Choosing N-representability conditions beyond P, Q and G: 8 electrons in 7 orbitals of the molecule CB(N)C=O

The molecule C₂H₆BNO (SMILES CB(N)C=O, with its heavy atoms numbered from the left). Its heavy atoms lie in the xy plane. Bond lengths in Å: B–N 1.38; B–C4 1.60; C4–O 1.21. We keep 8 electrons in 7 localized RHF/6-31G orbitals, and freeze the other 30. Filled in the mean field: 1 = σ(B–C4), 2 = πz(C4–O), 3 = p(O), 4 = πz(B–N). Empty: 5 = πz*(C4–O), 6 = πz*(B–N), 7 = σ*(B–C4).

H = Σ h_pq E_pq + ½ Σ (pq|rs)(E_pq E_rs − δ_qr E_ps), where E_pq = a_p†a_q + b_p†b_q, and a and b annihilate up and down electrons. Our bounds are for this finite model, defined by these rounded integrals, with h_pq = h_qp, (pq|rs) = (qp|rs) = (rs|pq) and all others zero. Repulsion integrals under 10 were replaced by their mean field. All energies are in millihartree.
h11 = −3237, h22 = −3284, h33 = −3350, h44 = −2325, h55 = −2919, h66 = −2056, h77 = −2242, h13 = −129, h17 = 220, h24 = 2, h25 = 204, h26 = 80, h37 = −52, h45 = −70, h46 = −25, h56 = −82
(11|11) = 674, (11|22) = 366, (11|33) = 303, (11|44) = 275, (11|55) = 452, (11|66) = 389, (11|77) = 586, (22|22) = 559, (22|33) = 568, (22|44) = 193, (22|55) = 527, (22|66) = 226, (22|77) = 341, (33|33) = 759, (33|44) = 189, (33|55) = 497, (33|66) = 205, (33|77) = 294, (44|44) = 566, (44|55) = 202, (44|66) = 395, (44|77) = 296, (55|55) = 567, (55|66) = 252, (55|77) = 413, (66|66) = 469, (66|77) = 410, (77|77) = 561
(12|12) = 18, (15|15) = 38, (16|16) = 23, (17|17) = 131, (23|23) = 25, (25|25) = 166, (35|35) = 15, (37|37) = 12, (46|46) = 83, (57|57) = 20, (67|67) = 30
(11|17) = −61, (11|24) = 11, (11|25) = 103, (11|37) = −26, (11|45) = 10, (11|46) = 50, (11|56) = −11, (22|13) = 14, (22|17) = −72, (22|24) = −11, (22|25) = −90, (22|26) = −35, (22|37) = 27, (22|45) = 21, (22|46) = 16, (33|13) = 18, (33|17) = −49, (33|24) = −16, (33|25) = −169, (33|26) = −37, (33|37) = 58, (33|45) = 21, (33|56) = 13, (44|17) = 41, (44|25) = 13, (44|26) = 15, (44|37) = −10, (44|45) = −21, (44|46) = −107, (55|13) = 11, (55|17) = −107, (55|26) = −31, (55|37) = 14, (55|45) = 20, (55|46) = 22, (66|13) = −12, (66|17) = 71, (66|25) = 35, (66|26) = 22, (66|37) = −23, (66|45) = −10, (66|46) = 24, (77|17) = −24, (77|25) = 83, (77|37) = −26, (77|46) = 49, (77|56) = −15
(12|15) = 25, (12|57) = −16, (12|67) = 10, (13|17) = −12, (14|67) = 10, (15|16) = 10, (15|27) = −13, (15|57) = −24, (15|67) = 11, (16|67) = 25, (17|25) = −37, (17|26) = 17, (17|46) = 14, (23|35) = −18, (24|25) = 12, (25|26) = 11, (25|37) = −31, (25|56) = −19, (27|57) = 11, (47|67) = 10

How cheaply can we bound the energy E of the lowest singlet to within 0.4? The variational 2-RDM (two-electron reduced density matrix) lower bound, or bootstrap, is a semidefinite program. Its unknowns are the one- and two-body moments (expectation values), and it minimizes ⟨H⟩ under conditions that the true state meets. The moments that it finds, the minimizer, need not be those of any state. They can be taken real, and averaged over spin rotations and the changes of orbitals' signs that leave H unchanged. We start with the sum rules ⟨N⟩ = 8, ⟨E_pq N⟩ = 8⟨E_pq⟩ and ⟨S²⟩ = 0, and with ⟨O†O⟩ ≥ 0 for every O that removes two electrons (the P condition), adds two (Q) or moves one (G). At each step we try further conditions, going on to larger ones, up to a limit, if none gains much. We shortlist them by their results, and from that list keep the cheapest that meets the target, or else the cheapest that gains at least two thirds as much as the best.

For orbital 1, say, α1 = a1†a1, β1 = b1†b1, α1′ = 1 − α1, n1 = E11, m1 = 2 − n1, S1 is its spin, and z1, s1 and d1 project on zero, single and double occupation. A configuration lists the number of electrons in each orbital. The upper bound comes from a trial state, here the lowest singlet eigenvector, at −14402.123. Its main configurations, with their weights rounded down, are 2222000 93.9%, 2022200 3.8%, 2220020 0.68%, 0222002 0.46%, 2122100 0.18%, 1122101 0.16%. Numbers are computed in floating point unless they are called proved. Proved bounds are rounded outwards. Unproved energies and gains can be off by 1 in their last digit, as we round them so that they add up. Working uses the printed numbers, an expectation value given without working uses the unrounded moments, and a 0 may be a small number rounded.

Step 1. P, Q and G give −14407.586, which leaves a gap of 5.463. We show a few of the moments, rounded, in units of 10⁻⁴. We mostly pick ones that differ a lot from the trial state's, or that a test below depends on.
moment | meaning | trial state | minimizer
z1 | σ(B–C4) empty | 59 | 90
m1m4 | holes in σ(B–C4) times holes in πz(B–N) | 5 | 201
m1n6 | holes in σ(B–C4) times electrons in πz*(B–N) | 22 | 206
m1n7 | holes in σ(B–C4) times electrons in σ*(B–C4) | 223 | 331
m3n7 | holes in p(O) times electrons in σ*(B–C4) | 16 | 56
S1·S5 | spin correlation of σ(B–C4) and πz*(C4–O) | 3 | 14
E71² | a pair from σ(B–C4) to σ*(B–C4) | −1396 | −1566
Against the trial state, the minimizer changes the terms of H that move no electrons by +7.92. Among the others, it saves most on moving a pair from σ(B–C4) to σ*(B–C4) (−2.23), then two electrons from πz(C4–O) and p(O) to πz*(C4–O) and σ*(B–C4) (−1.89), then two electrons from σ(B–C4) and πz(C4–O) to πz*(B–N) and σ*(B–C4) (−1.33).
With K = n5 + n6 + n7 electrons excited, ⟨K(K − 1)⟩/⟨K⟩ would be 1 for double excitations alone. It is 1.02 in the trial state and 1.62 in the minimizer, whose excitations come in larger bunches.

To find the numbered tests, we scan thousands of simple inequalities at the minimizer, and pick a few that it breaks, favouring short ones with a large estimated gain. For contrast, we sometimes add one that it meets.

(1) An odd number of electrons in σ(B–C4), p(O) and σ*(B–C4) leaves a net spin. With Y = m1 + m3 − n7 − 1 and T = S1 + S3 + S7, Y + 2Tz is odd, so its square is at least 1, and averaging over rotations gives 3Y² + 4T² ≥ 3.
⟨Y²⟩ = ⟨1 − m1 − m3 + 3 n7 + 2 z1 + 2 z3 + 2 d7 + 2 m1m3 − 2 m1n7 − 2 m3n7⟩ = 10000 − 194 − 49 + 3(177) + 2(90) + 2(5) + 2(70) + 2(42) − 2(331) − 2(56) = 9928
⟨T²⟩ = ⟨¾ s1 + ¾ s3 + ¾ s7 + 2 S1·S3 + 2 S1·S7 + 2 S3·S7⟩ = ¾(15) + ¾(38) + ¾(37) + 2(5) + 2(−14) + 2(−21) = 7.5
⟨3Y² + 4T² − 3⟩ = 3(9928) + 4(7.5) − 30000 = −186, which is impossible. The trial state gives 70.

(2) The spin of πz*(C4–O) can couple to σ(B–C4) only while that holds one electron, and S1·S5 is −¾ in a singlet and ¼ in a triplet. So S1·S5 ≤ ¼ s1.
⟨¼ s1 − S1·S5⟩ = ¼(15) − 14 = −10.25, which is impossible. The trial state gives 3.6. Mixing in 10.25/13.85 ≈ 74% of the trial state would repair it, so alone it can close at most that much of the gap.

Erdahl's T1 condition is ⟨O†O + OO†⟩ ≥ 0 for any sum O of products of three annihilators. The three-body terms cancel. T2 is like T1, but for products of a creator followed by two annihilators. T2′ extends T2 by letting each of its two squares add its own single annihilators, on any of the same orbitals, to O. Braces limit O to some orbitals. Three sets in braces give the orbitals for each of O's three factors. Doublet or quartet limits O to that spin. We can ask that a few orbitals have a positive reduced density matrix, with only the electron numbers and spins that the other orbitals can complete. Its higher moments are new unknowns, shared with any other condition on those orbitals.
A condition's cost is its number of Lagrange multipliers: one for an equation or inequality, and r(r + 1)/2 for each spin block with r rows, which makes 3724 for P, Q and G. Its least eigenvalue is that of its matrix at the current minimizer, in the moments' units, with a row for each distinct product of operators. Its gain is the rise in the bound when we add it and solve again. A density matrix has a row for each allowed state. Higher moments are chosen to make the least eigenvalue as large as possible, even where kept conditions share them.
To search for good orbitals for a type of condition, we estimate the gains of many choices, solve with up to three of the most promising, and list the best. Other candidates may just take the orbitals of a numbered test. In all we solve with 18 conditions, and list 8.
condition | cost | least eigenvalue | gain
(2) alone | 1 | – | 0.084
density matrix of {1,5} | 15 | −5.3 | 0.084
(1) for every choice of orbitals | 35 | – | 0.211
T1 on {1,3,7} | 37 | −9.7 | 0.207
quartet T1 on {1,2,3,5,7} | 55 | −8.3 | 0.532
density matrix of {1,2,7} | 105 | −1.8 | 0.520
T2′ on {1,2}†{1,2}{5,7} | 336 | −33 | 0.759
T2 on {1,2,7} | 423 | −22 | 0.304
We keep quartet T1 on {1,2,3,5,7}, and the gap falls to 4.931.

Step 2.
moment | meaning | trial state | minimizer
z1 | σ(B–C4) empty | 59 | 91
m1m4 | holes in σ(B–C4) times holes in πz(B–N) | 5 | 194
m1n6 | holes in σ(B–C4) times electrons in πz*(B–N) | 22 | 225
m1n7 | holes in σ(B–C4) times electrons in σ*(B–C4) | 223 | 317
E71² | a pair from σ(B–C4) to σ*(B–C4) | −1396 | −1553
⟨K(K − 1)⟩/⟨K⟩ is 1.60, against 1.02 in the trial state.

(3) This tests the amplitude for moving an electron from πz*(C4–O) to πz*(B–N) with the T1 operators u = a1a6a7 and v = a1a5a7, writing (u,v) for ⟨u†v + vu†⟩.
(u,u) = ⟨α1α6α7 + α1′α6′α7′⟩ = ⟨½ m1 − ¼ m1n6 − ¼ m1n7 + ¼ n6n7 + ⅓ S1·S6 + ⅓ S1·S7 + ⅓ S6·S7⟩ = ½(198) − ¼(225) − ¼(317) + ¼(131) + ⅓(1) + ⅓(−14) + ⅓(3) ≈ −7.1, which is already impossible
(v,v) = ⟨α1α5α7 + α1′α5′α7′⟩ = ⟨½ m1 − ¼ m1n5 − ¼ m1n7 + ¼ n5n7 + ⅓ S1·S5 + ⅓ S1·S7 + ⅓ S5·S7⟩ = ½(198) − ¼(229) − ¼(317) + ¼(189) + ⅓(14) + ⅓(−14) + ⅓(−15) = 4.75
(u,v) = ⟨−a6†a5α1′ + a6†a5α7⟩ = ⟨−⅙ E65m1 + ⅙ E65n7 − ⅙ E61E15 − ⅙ E75E67⟩ = −⅙(42) + ⅙(−5) − ⅙(32) − ⅙(7) ≈ −14.3
For O = 2u + v, (O,O) = 4(−7.1) + 4.75 + 4(−14.3) ≈ −81, which is impossible. The trial state gives 32.

(4) An orbital that is empty or doubly occupied acts as a spin ½ (Anderson's pseudospin), which adding a pair flips. W = ¼[(n1 − 1)(n4 − 1) + (E14² + E41²)] is a product of the pseudospins of σ(B–C4) and πz(B–N). It is ¼ or −¾ if neither is singly occupied, and otherwise 0. So W ≤ ¼(1 − s4).
⟨¼(1 − s4) − W⟩ = ⟨¼ m1 + ½ z4 − ¼ m1m4 − ½ E41²⟩ = ¼(198) + ½(82) − ¼(194) − ½(49) = 17.5, so it holds. The trial state gives 57.

(5) W = S1·S7 − S1·S5 vanishes unless σ(B–C4) has an unpaired electron. If only orbital 7 has one too, W ≥ −¾, and if only 5 has, W ≥ −¼. If both have, W is 0 in the quartet and ±½√3 in the doublets. So, rounding down, W ≥ −⅞ s1.
⟨⅞ s1 + S1·S7 − S1·S5⟩ = ⅞(17) + (−14) − 14 ≈ −13.1, which is impossible. The trial state gives 9.6. So alone it can close at most 13.1/22.7 ≈ 58% of the gap.

(6) The spin of σ(B–C4) can't pair fully with πz(C4–O) and σ*(B–C4) at once. They have spin j ≤ 1, and its product with a spin ½ is at least −(j + 1)/2. So S1·(S2 + S7) ≥ −s1.
⟨s1 + S1·S2 + S1·S7⟩ = 17 + (−11) + (−14) = −8, which is impossible. The trial state gives 4.6. So alone it can close at most 8/12.6 ≈ 63% of the gap.

We solve with 20 conditions, and list 12.
condition | cost | least eigenvalue | gain
(5) alone | 1 | – | 0.097
(6) alone | 1 | – | 0.059
(3) with any coefficients | 3 | −16 | 0.183
quartet T1 on {1,3,5,6,7} | 55 | −19 | 0.232
density matrix of {1,2,7} | 105 | −1.2 | 0.341
T2′ on {1,2}†{1}{5,7} | 146 | −12 | 0.345
(5) for every choice of orbitals | 210 | – | 0.097
T1 on {1,5,6,7} | 220 | −16 | 0.391
T1 on {1,2,5,7} | 220 | −30 | 0.964
T2′ on {1,2}†{1,2}{5,7} | 336 | −33 | 0.762
T2 on {1,5,7} | 423 | −17 | 0.213
doublet T2 on {1,2,5}†{1,7}{2,5,7} | 561 | −32 | 0.769
We keep T1 on {1,2,5,7}, and the gap falls to 3.967.

Step 3.
moment | meaning | trial state | minimizer
m1m4 | holes in σ(B–C4) times holes in πz(B–N) | 5 | 177
m1n6 | holes in σ(B–C4) times electrons in πz*(B–N) | 22 | 224
m1n7 | holes in σ(B–C4) times electrons in σ*(B–C4) | 223 | 286
E51E72 | electrons from σ(B–C4) to πz*(C4–O) and from πz(C4–O) to σ*(B–C4) | 220 | 419
E52E73 | electrons from πz(C4–O) to πz*(C4–O) and from p(O) to σ*(B–C4) | 657 | 879
⟨K(K − 1)⟩/⟨K⟩ is 1.49, against 1.02 in the trial state.

(7) This tests the amplitude for moving an electron from πz*(C4–O) to πz*(B–N) with the T1 operators u = a1b6a7, v = a1a5b7, w = a1b5a7 and x = b1a5a7.
(u,u) = ⟨α1β6α7 + α1′β6′α7′⟩ = ⟨½ m1 − ¼ m1n6 − ¼ m1n7 + ¼ n6n7 − ⅓ S1·S6 + ⅓ S1·S7 − ⅓ S6·S7⟩ = −5, which is already impossible
(v,v) = ⟨α1α5β7 + α1′α5′β7′⟩ = ⟨½ m1 − ¼ m1n5 − ¼ m1n7 + ¼ n5n7 + ⅓ S1·S5 − ⅓ S1·S7 − ⅓ S5·S7⟩ = 26
(w,w) = ⟨α1β5α7 + α1′β5′α7′⟩ = ⟨½ m1 − ¼ m1n5 − ¼ m1n7 + ¼ n5n7 − ⅓ S1·S5 + ⅓ S1·S7 − ⅓ S5·S7⟩ = 14
(x,x) = ⟨β1α5α7 + β1′α5′α7′⟩ = ⟨½ m1 − ¼ m1n5 − ¼ m1n7 + ¼ n5n7 − ⅓ S1·S5 − ⅓ S1·S7 + ⅓ S5·S7⟩ = 12
(u,v) = ⟨−a7†b6†b7a5⟩ = ⟨−⅙ E65n7 − ⅓ E75E67⟩ = −1
(u,w) = ⟨−b6†b5α1′ + b6†b5α7⟩ = ⟨−⅓ E65m1 + ⅓ E65n7 + ⅙ E61E15 + ⅙ E75E67⟩ = −8
(u,x) = ⟨−a1†b6†b1a5⟩ = ⟨⅙ E65m1 − ⅓ E61E15⟩ = −8
(v,w) = ⟨−a5†b7†b5a7⟩ = ⟨⅔ S5·S7⟩ = −11
(v,x) = ⟨−a1†b7†b1a7⟩ = ⟨⅔ S1·S7⟩ = −8
(w,x) = ⟨−a1†b5†b1a5⟩ = ⟨⅔ S1·S5⟩ = 3
For O = 2u + v + w + x, (O,O) = 4(−5) + 26 + 14 + 12 + 4(−1) + 4(−8) + 4(−8) + 2(−11) + 2(−8) + 2(3) = −68, which is impossible. The trial state gives 46.

A triangle inequality says that the probabilities of an occupation pattern on three spin orbitals and of its opposite have a nonnegative sum.
We solve with 31 conditions, and list 12. From a long list like this one we also drop some at random, but never the best of all.
condition | cost | least eigenvalue | gain
doublet T2 on {2,4,5,6}†{6}{1,7} | 136 | −29 | 0.247
quartet T1 on {1,2,3,5,6,7} | 210 | −20 | 0.291
T1 on {1,5,6,7} | 220 | −14 | 0.248
T1 on {1,4,6,7} | 220 | −21 | 0.249
quartet T1 | 630 | −20 | 0.431
all triangle inequalities | 728 | −5.3 | 0.019
T1 on {1,2,5,6,7} | 875 | −20 | 0.781
density matrix of {1,5,6,7} | 902 | −1.1 | 1.227
quartet T2 on {1,2,5,6,7} | 1275 | −22 | 0.830
density matrices of {1,2,5,7} and {1,5,6,7} | 1804 | −1.1 | 1.624
T1 on {1,2,3,5,6,7} | 2695 | −24 | 1.611
T2′ on {1,2,4,5,6,7}†{1,7}{1,4,6} | 3546 | −32 | 0.624
We keep the density matrix of {1,5,6,7}, and the gap falls to 2.740.

Step 4.
moment | meaning | trial state | minimizer
z4 | πz(B–N) empty | 72 | 76
m4n5 | holes in πz(B–N) times electrons in πz*(C4–O) | 14 | 97
n5n6 | electrons in πz*(C4–O) times electrons in πz*(B–N) | 30 | 145
S4·S7 | spin correlation of πz(B–N) and σ*(B–C4) | 0 | 8
E71E62 | electrons from σ(B–C4) to σ*(B–C4) and from πz(C4–O) to πz*(B–N) | −378 | −713
Against the trial state, the minimizer changes the terms of H that move no electrons by +5.42. Among the others, it saves most on moving two electrons from σ(B–C4) and πz(C4–O) to πz*(B–N) and σ*(B–C4) (−1.14), then two electrons from πz(C4–O) and p(O) to πz*(C4–O) and σ*(B–C4) (−1.03), then two electrons from σ(B–C4) and πz(C4–O) to πz*(C4–O) and σ*(B–C4) (−0.99).
⟨K(K − 1)⟩/⟨K⟩ is 1.34, against 1.02 in the trial state.

(8) The spin of σ*(B–C4) can couple to πz(B–N) only while that holds one electron. So S4·S7 ≤ ¼ s4.
⟨¼ s4 − S4·S7⟩ = ¼(18) − 8 = −3.5, which is impossible. The trial state gives 2.6. So alone it can close at most 3.5/6.1 ≈ 57% of the gap.

We solve with 15 conditions, and list 9.
condition | cost | least eigenvalue | gain
(8) alone | 1 | – | 0.009
density matrix of {4,7} | 15 | −1.7 | 0.009
all triangle inequalities | 728 | −0.07 | 0.000
T1 on {1,2,3,5,7} | 875 | −8.8 | 0.317
density matrix of {4,5,6,7} | 902 | −0.45 | 0.404
density matrices of {1,2,5,7} and {1,5,6,7} | 1804 | −0.24 | 0.397
T2′ on {2,4,5,6} | 2928 | −27 | 0.180
all of T1 | 6958 | −21 | 1.373
T2′ on {1,2,5,7}†{1,5,7}{2,3,5,6,7} | 7962 | −18 | 0.731
We keep all of T1, and the gap falls to 1.367.

Step 5. The unit is now 10⁻⁵.
moment | meaning | trial state | minimizer
m3m4 | holes in p(O) times holes in πz(B–N) | 3 | 273
m4n5 | holes in πz(B–N) times electrons in πz*(C4–O) | 137 | 790
m4n6 | holes in πz(B–N) times electrons in πz*(B–N) | 2989 | 3200
n5n6 | electrons in πz*(C4–O) times electrons in πz*(B–N) | 305 | 1051
E52E73 | electrons from πz(C4–O) to πz*(C4–O) and from p(O) to σ*(B–C4) | 6571 | 7728
⟨K(K − 1)⟩/⟨K⟩ is 1.25, against 1.02 in the trial state.

(9) An odd number of electrons in p(O), πz(B–N) and πz*(B–N) leaves a net spin. With Y = m3 − m4 + n6 − 1 and T = S3 + S4 + S6, Y + 2Tz is odd, so 3Y² + 4T² ≥ 3.
⟨Y²⟩ = ⟨1 − m3 + 3 m4 − n6 + 2 z3 + 2 z4 + 2 d6 − 2 m3m4 + 2 m3n6 − 2 m4n6⟩ = 100000 − 440 + 3(1739) − 2070 + 2(36) + 2(756) + 2(791) − 2(273) + 2(231) − 2(3200) = 99389
⟨T²⟩ = ⟨¾ s3 + ¾ s4 + ¾ s6 + 2 S3·S4 + 2 S3·S6 + 2 S4·S6⟩ = ¾(369) + ¾(227) + ¾(487) + 2(−101) + 2(−75) + 2(−99) ≈ 262
⟨3Y² + 4T² − 3⟩ = 3(99389) + 4(262) − 300000 = −785, which is impossible. The trial state gives 230. So alone it can close at most 785/1015 ≈ 77% of the gap.

The stability condition is ⟨[O†, [H, O]]⟩ ≥ 0 for every combination O of the E_pq, which keeps N and S and so can't lower the energy.
We solve with 11 conditions, and list 8.
condition | cost | least eigenvalue | gain
(9) alone | 1 | – | 0.025
density matrix of {3,4,6} | 105 | −2.1 | 0.025
quartet T1 | 630 | 0 | 0.000
stability condition | 1225 | – | 0.000
density matrices of {2,3,4,6} and {3,4,5,6} | 1804 | −1.6 | 0.126
T2 on {3,4,5,6} | 2380 | −44 | 0.040
T2′ on {1,2,3,5,7}†{1,2,7}{1,2,3,5} | 7140 | −84 | 0.219
T2′ on {1,2,3,5,7}†{1,2,5,6,7}{1,2,3,5,6,7} | 20428 | −194 | 0.660
We keep T2′ on {1,2,3,5,7}†{1,2,5,6,7}{1,2,3,5,6,7}, and the gap falls to 0.707.

Step 6. The unit is now 10⁻⁴.
moment | meaning | trial state | minimizer
m1m4 | holes in σ(B–C4) times holes in πz(B–N) | 5 | 38
m4n5 | holes in πz(B–N) times electrons in πz*(C4–O) | 14 | 50
n5n6 | electrons in πz*(C4–O) times electrons in πz*(B–N) | 30 | 71
E52 | an electron from πz(C4–O) to πz*(C4–O) | 460 | 462
E64² | a pair from πz(B–N) to πz*(B–N) | −1674 | −1712

We solve with 8 conditions, and list 7.
condition | cost | least eigenvalue | gain
quartet T1 | 630 | 0 | 0.000
all triangle inequalities | 728 | 1.3 | 0.000
density matrix of {2,4,5,6} | 902 | −0.21 | 0.136
stability condition | 1225 | – | 0.000
T2′ on {1,2,3,5,7}†{1,2,7}{1,2,3,5} | 7140 | 0.16 | 0.000
T2 on {1,2,4,5,6} | 9150 | −7.7 | 0.041
T2 on {2,3,4,5,6,7}†{1,2,3,5,6,7}{1,2,3,4,5,6,7} | 49617 | −7.5 | 0.136
The last addition has cut the gain of T2′ on {1,2,3,5,7}†{1,2,7}{1,2,3,5} from 0.219 to 0.000. We keep the density matrix of {2,4,5,6}, and the gap falls to 0.571.

In one more step we solve with 4 conditions, but the one that we would keep narrows the gap by only 10%. We stop without it.

These six additions cost 29465, and fall short of the target. Leaving out each addition in turn would lose 0.000, 0.000, 0.020, 0.181, 0.636 and 0.136. For comparison, P, Q and G would leave 1.563 with all of T1 at a cost of 6958, or 0.085 with all of T2′ at a cost of 74781.

For the conditions that we kept, the Lagrange multipliers write H as a constant plus terms with nonnegative expectation values (a sum-of-squares certificate, too long to print). Rounding them and the trial state, checking in exact arithmetic and rounding the result outwards proves −14402.695 ≤ E ≤ −14402.122.
Evaluating the certificate in the trial state shows where the remaining gap is, rounded so as to add up: 0.022 in P, 0.020 in Q, 0.183 in G, 0.021 in the density matrix of {1,5,6,7}, 0.108 in all of T1, 0.178 in T2′ on {1,2,3,5,7}†{1,2,5,6,7}{1,2,3,5,6,7} and 0.039 in the density matrix of {2,4,5,6}. The other conditions have under 0.001 each.